Sobolev-type inequalities for a quadratic-plus-quartic potential on the line

(a) A particle on the line has H = −d²/dx² + V with V = 2x⁴ + x² (ħ²/2m = 1). E₀ is its lowest energy. Bound E₀ from below by integrals over the classically allowed region.
(b) As in (a), with V = 2x⁴ + 2x².
(c) As in (a), with V = 2x⁴ + 9x².

Bounds are rounded outwards (lower ones down, upper ones up), and integrals are rounded up. Gaps and percentages come from the rounded numbers as printed.

(a) The ground state has no node, so work among even states. By symmetry all formulas are written for x > 0.

On the line, a well −v binds with energy at most κ², where κ^(2p − 1) = Cₚ∫vᵖ, C₁ = 1/2, C₂ = 3/16 and C₃ = 5/36 (Keller's sharp form of Sobolev's inequality). V increases, so with μ = V(R) it is at least μ − v, where v = μ − V on |x| < R and 0 elsewhere.

With x = Rs, μ − V = a(1 − s⁴) + b(1 − s²), where a = 2R⁴ and b = R². With Iₚ = ∫vᵖ over (0, R), E₀ ≥ μ − (2CₚIₚ)^(2/(2p − 1)).

I₁ = R(4a/5 + 2b/3) = 8R⁵/5 + 2R³/3. At R = 0.7, with each term rounded up, that is at most 0.269 + 0.2287 = 0.4977, so E₀ ≥ 2·0.7⁴ + 0.7² − (0.4977)² > 0.7224.

I₂ = R(32a²/45 + 128ab/105 + 8b²/15) = 128R⁹/45 + 256R⁷/105 + 8R⁵/15. At R = 1.1, with each term rounded up, that is at most 6.71 + 4.76 + 0.86 = 12.33, so E₀ ≥ 2·1.1⁴ + 1.1² − ((3/8)·12.33)^(2/3) > 1.3627.

I₃ = R(128a³/195 + 1984a²b/1155 + 32ab²/21 + 16b³/35) = 1024R¹³/195 + 7936R¹¹/1155 + 64R⁹/21 + 16R⁷/35. At R = 1.2, with each term rounded up, that is at most 56.2 + 51.1 + 15.8 + 1.7 = 124.8, so E₀ ≥ 2·1.2⁴ + 1.2² − ((5/18)·124.8)^(2/5) > 1.4570.

Upper bound. The mean energy of any trial state is at least E₀. The state ψ = e^(−ax²/2) has ⟨xⁿ⁺²⟩/⟨xⁿ⟩ = (n + 1)/(2a), and kinetic energy a/2. So ⟨H⟩ = a/2 + 3/(2a²) + 1/(2a), which has a minimum near a = 2.00, and a = 2 gives E₀ ≤ 1 + 3/8 + 1/4 = 13/8 = 1.625.

A more flexible state does better. Take ψ = (1 + 3x²/4)φ with φ = e^(−3x²/2), so that ψ′/φ = −9x³/4 − 3x/2. Averaging over the normalized φ², ⟨xⁿ⁺²⟩/⟨xⁿ⟩ = (n + 1)/6, so ⟨x²⟩ = 1/6, ⟨x⁴⟩ = 1/12, ⟨x⁶⟩ = 5/72 and ⟨x⁸⟩ = 35/432. Then
  norm = ⟨9x⁴/16 + 3x²/2 + 1⟩ = 3/64 + 1/4 + 1 = 83/64
  kinetic = ⟨81x⁶/16 + 27x⁴/4 + 9x²/4⟩ = 45/128 + 9/16 + 3/8 = 165/128
  potential = ⟨9x⁸/8 + 57x⁶/16 + 7x⁴/2 + x²⟩ = 35/384 + 95/384 + 7/24 + 1/6 = 51/64
and E₀ ≤ (165/128 + 51/64)/(83/64) = 267/166 < 1.6085.

So 1.4570 ≤ E₀ ≤ 1.6085, a gap of 9.4% of the zero-point energy. Numerically (uncertified) E₀ ≈ 1.60754. On the same scale the lower bounds 0.7224, 1.3627 and 1.4570 miss it by 55%, 15% and 9.4%, and the upper bounds 1.6250 and 1.6085 by 1.1% and 0.060%.

(b) With x = Rs, μ − V = a(1 − s⁴) + b(1 − s²), where a = 2R⁴ and b = 2R².

I₁ = R(4a/5 + 2b/3) = 8R⁵/5 + 4R³/3. At R = 0.7, with each term rounded up, that is at most 0.269 + 0.4574 = 0.7264, so E₀ ≥ 2·0.7⁴ + 2·0.7² − (0.7264)² > 0.9325.

I₂ = R(32a²/45 + 128ab/105 + 8b²/15) = 128R⁹/45 + 512R⁷/105 + 32R⁵/15. At R = 1, with each term rounded up, that is at most 2.845 + 4.877 + 2.134 = 9.856, so E₀ ≥ 2 + 2 − ((3/8)·9.856)^(2/3) = 4 − 462^(2/3)/25 > 1.6095.

I₃ = R(128a³/195 + 1984a²b/1155 + 32ab²/21 + 16b³/35) = 1024R¹³/195 + 15872R¹¹/1155 + 256R⁹/21 + 128R⁷/35. At R = 1.2, with each term rounded up, that is at most 56.2 + 102.2 + 63 + 13.2 = 234.6, so E₀ ≥ 2·1.2⁴ + 2·1.2² − ((5/18)·234.6)^(2/5) > 1.7108.

Upper bound. The state ψ = e^(−ax²/2) has ⟨xⁿ⁺²⟩/⟨xⁿ⟩ = (n + 1)/(2a), and kinetic energy a/2. So ⟨H⟩ = a/2 + 3/(2a²) + 1/a, which has a minimum near a = 2.18, and a = 9/4 gives E₀ ≤ 9/8 + 8/27 + 4/9 = 403/216 < 1.8658.

A more flexible state does better. Take ψ = (1 + 3x²/5)φ with φ = e^(−3x²/2), so that ψ′/φ = −9x³/5 − 9x/5. Averaging over the normalized φ², ⟨xⁿ⁺²⟩/⟨xⁿ⟩ = (n + 1)/6, so ⟨x²⟩ = 1/6, ⟨x⁴⟩ = 1/12, ⟨x⁶⟩ = 5/72 and ⟨x⁸⟩ = 35/432. Then
  norm = ⟨9x⁴/25 + 6x²/5 + 1⟩ = 3/100 + 1/5 + 1 = 123/100
  kinetic = ⟨81x⁶/25 + 162x⁴/25 + 81x²/25⟩ = 9/40 + 27/50 + 27/50 = 261/200
  potential = ⟨18x⁸/25 + 78x⁶/25 + 22x⁴/5 + 2x²⟩ = 7/120 + 13/60 + 11/30 + 1/3 = 39/40
and E₀ ≤ (261/200 + 39/40)/(123/100) = 76/41 < 1.8537.

So 1.7108 ≤ E₀ ≤ 1.8537, a gap of 7.7% of the zero-point energy. Numerically (uncertified) E₀ ≈ 1.85252. On the same scale the lower bounds 0.9325, 1.6095 and 1.7108 miss it by 50%, 13% and 7.7%, and the upper bounds 1.8658 and 1.8537 by 0.72% and 0.064%.

(c) With x = Rs, μ − V = a(1 − s⁴) + b(1 − s²), where a = 2R⁴ and b = 9R².

I₁ = R(4a/5 + 2b/3) = 8R⁵/5 + 6R³. At R = 0.5, with each term rounded up, that is at most 0.05 + 0.75 = 0.8, so E₀ ≥ 2·0.5⁴ + 9·0.5² − (0.8)² = 347/200 = 1.735.

I₂ = R(32a²/45 + 128ab/105 + 8b²/15) = 128R⁹/45 + 768R⁷/35 + 216R⁵/5. At R = 0.8, with each term rounded up, that is at most 0.39 + 4.61 + 14.16 = 19.16, so E₀ ≥ 2·0.8⁴ + 9·0.8² − ((3/8)·19.16)^(2/3) > 2.8557.

I₃ = R(128a³/195 + 1984a²b/1155 + 32ab²/21 + 16b³/35) = 1024R¹³/195 + 23808R¹¹/385 + 1728R⁹/7 + 11664R⁷/35. At R = 1, with each term rounded up, that is at most 5.3 + 61.9 + 246.9 + 333.3 = 647.4, so E₀ ≥ 2 + 9 − ((5/18)·647.4)^(2/5) > 3.0210.

Upper bound. The state ψ = e^(−ax²/2) has ⟨xⁿ⁺²⟩/⟨xⁿ⟩ = (n + 1)/(2a), and kinetic energy a/2. So ⟨H⟩ = a/2 + 3/(2a²) + 9/(2a), which has a minimum near a = 3.29, and a = 10/3 gives E₀ ≤ 5/3 + 27/200 + 27/20 = 1891/600 < 3.1517.

So 3.0210 ≤ E₀ ≤ 3.1517, a gap of 4.1% of the zero-point energy. Numerically (uncertified) E₀ ≈ 3.14961. On the same scale the lower bounds 1.7350, 2.8557 and 3.0210 miss it by 45%, 9.3% and 4.1%, and the upper by 0.066%.